Eleven impenetrable particles of unequal masses

Point particles of masses 1, 4, 2, 2, 4, 6, 1, 3, 1, 3 and 2 keep that order in a hard box of length 1. H = −Σ(1/mᵢ)∂ᵢ², and ψ vanishes at every contact, so this is a billiard in an 11-simplex. Bound its ground energy E, in units of π².

Bounds are rounded outwards (lower ones down, upper ones up). Percentages come from the printed bounds.

Equal masses m are free fermions with E = 506/m, and adding mass lowers E, so 253/3 ≤ E ≤ 506.

Let s₀, …, s₁₁ be the gaps. Their product φ is positive, and its local energy Hφ/φ, whose minimum is a lower bound (Barta), is 2/(s₀s₁) + 1/(2s₁s₂) + 1/(s₂s₃) + 1/(s₃s₄) + 1/(2s₄s₅) + 1/(3s₅s₆) + 2/(s₆s₇) + 2/(3s₇s₈) + 2/(s₈s₉) + 2/(3s₉s₁₀) + 1/(s₁₀s₁₁). Apply AM–GM with the weights (8, 2, 5, 4, 4, 2, 7, 2, 7, 3, 6)/50. The resulting monomial is least at s = (8, 10, 7, 9, 8, 6, 9, 9, 9, 10, 9, 6)/100, so π²E ≥ 8×50³/(6¹⁴·7²¹·8³⁰·9⁴⁸·10²⁵·12⁸·16⁴)^(1/50), or E ≥ 160.6.

Dropping the kinetic energy of every (k + 1)-th particle turns it into a wall that may stand anywhere. A block between walls costs e/length², and by Hölder the blocks together cost at least (Σ∛e)³. Unequal blocks are triangles and tetrahedra, certified by finite elements. Their e and all cube roots are rounded down.

k | frozen particles | blocks' masses and e | cost
1 | 1, 3, 5, 7, 9, 11 | (4) 1/4; (2) 1/2; (6) 1/6; (3) 1/3; (3) 1/3 | (0.629 + 0.793 + 0.550 + 0.693 + 0.693)³ ≥ 37.86
1 | 2, 4, 6, 8, 10 | (1) 1; (2) 1/2; (4) 1/4; (1) 1; (1) 1; (2) 1/2 | (1 + 0.793 + 0.629 + 1 + 1 + 0.793)³ ≥ 141.8
2 | 1, 4, 7, 10 | (4, 2) 1.821; (4, 6) 1.031; (3, 1) 3.111; (2) 1/2 | (1.221 + 1.010 + 1.459 + 0.793)³ ≥ 90.09
2 | 2, 5, 8, 11 | (1) 1; (2, 2) 5/2; (6, 1) 2.475; (1, 3) 3.111 | (1 + 1.357 + 1.352 + 1.459)³ ≥ 138.0
2 | 3, 6, 9 | (1, 4) 2.812; (2, 4) 1.821; (1, 3) 3.111; (3, 2) 2.062 | (1.411 + 1.221 + 1.459 + 1.272)³ ≥ 154.2
3 | 1, 5, 9 | (4, 2, 2) 5.629; (6, 1, 3) 5.925; (3, 2) 2.062 | (1.778 + 1.809 + 1.272)³ ≥ 114.7
3 | 2, 6, 10 | (1) 1; (2, 2, 4) 5.629; (1, 3, 1) 10.83; (2) 1/2 | (1 + 1.778 + 2.212 + 0.793)³ ≥ 193.4
3 | 3, 7, 11 | (1, 4) 2.812; (2, 4, 6) 4.058; (3, 1, 3) 7.028 | (1.411 + 1.595 + 1.915)³ ≥ 119.1
3 | 4, 8 | (1, 4, 2) 7.895; (4, 6, 1) 5.857; (1, 3, 2) 8.346 | (1.991 + 1.802 + 2.028)³ ≥ 197.2

Each particle moves in k of its k + 1 rows, so E ≥ 37.86 + 141.8 ≥ 179.6, E ≥ (90.09 + 138.0 + 154.2)/2 ≥ 191.1 and E ≥ (114.7 + 193.4 + 119.1 + 197.2)/3 ≥ 208.1. From above, try Πsᵃ, with a power a for each gap.

gap | adjacent Σ1/m | a | Σ(1/m)/(2a − 1) | mean s
s₀ | 1 | 3/2 | 1/2 | 4/49.5 = 0.081
s₁ | 1 + 1/4 = 5/4 | 7/4 | 1/2 | 4.5/49.5 = 0.091
s₂ | 1/4 + 1/2 = 3/4 | 3/2 | 3/8 | 4/49.5 = 0.081
s₃ | 1/2 + 1/2 = 1 | 3/2 | 1/2 | 4/49.5 = 0.081
s₄ | 1/2 + 1/4 = 3/4 | 3/2 | 3/8 | 4/49.5 = 0.081
s₅ | 1/4 + 1/6 = 5/12 | 5/4 | 5/18 | 3.5/49.5 = 0.071
s₆ | 1/6 + 1 = 7/6 | 7/4 | 7/15 | 4.5/49.5 = 0.091
s₇ | 1 + 1/3 = 4/3 | 7/4 | 8/15 | 4.5/49.5 = 0.091
s₈ | 1/3 + 1 = 4/3 | 7/4 | 8/15 | 4.5/49.5 = 0.091
s₉ | 1 + 1/3 = 4/3 | 7/4 | 8/15 | 4.5/49.5 = 0.091
s₁₀ | 1/3 + 1/2 = 5/6 | 3/2 | 5/12 | 4/49.5 = 0.081
s₁₁ | 1/2 | 5/4 | 1/3 | 3.5/49.5 = 0.071

With Σ(2a + 1) = 49.5 and the fourth column's sum, Dirichlet's integral gives π²E ≤ 48.5×47.5×(481/90)/4. A polynomial factor improves on it:

degree | terms | E ≤ | excess over 208.1 | time
0 | 1 | 311.9 | 50% | 8 ms
1 | 12 | 309.7 | 49% | 9 ms
2 | 78 | 284.5 | 37% | 20 ms
3 | 364 | 278.2 | 34% | 0.3 s

So 208.1 ≤ E ≤ 278.2, where the lower bound is that of k = 3. The last trial state has the mean gaps (0.083, 0.091, 0.078, 0.085, 0.078, 0.065, 0.090, 0.094, 0.094, 0.094, 0.080, 0.068).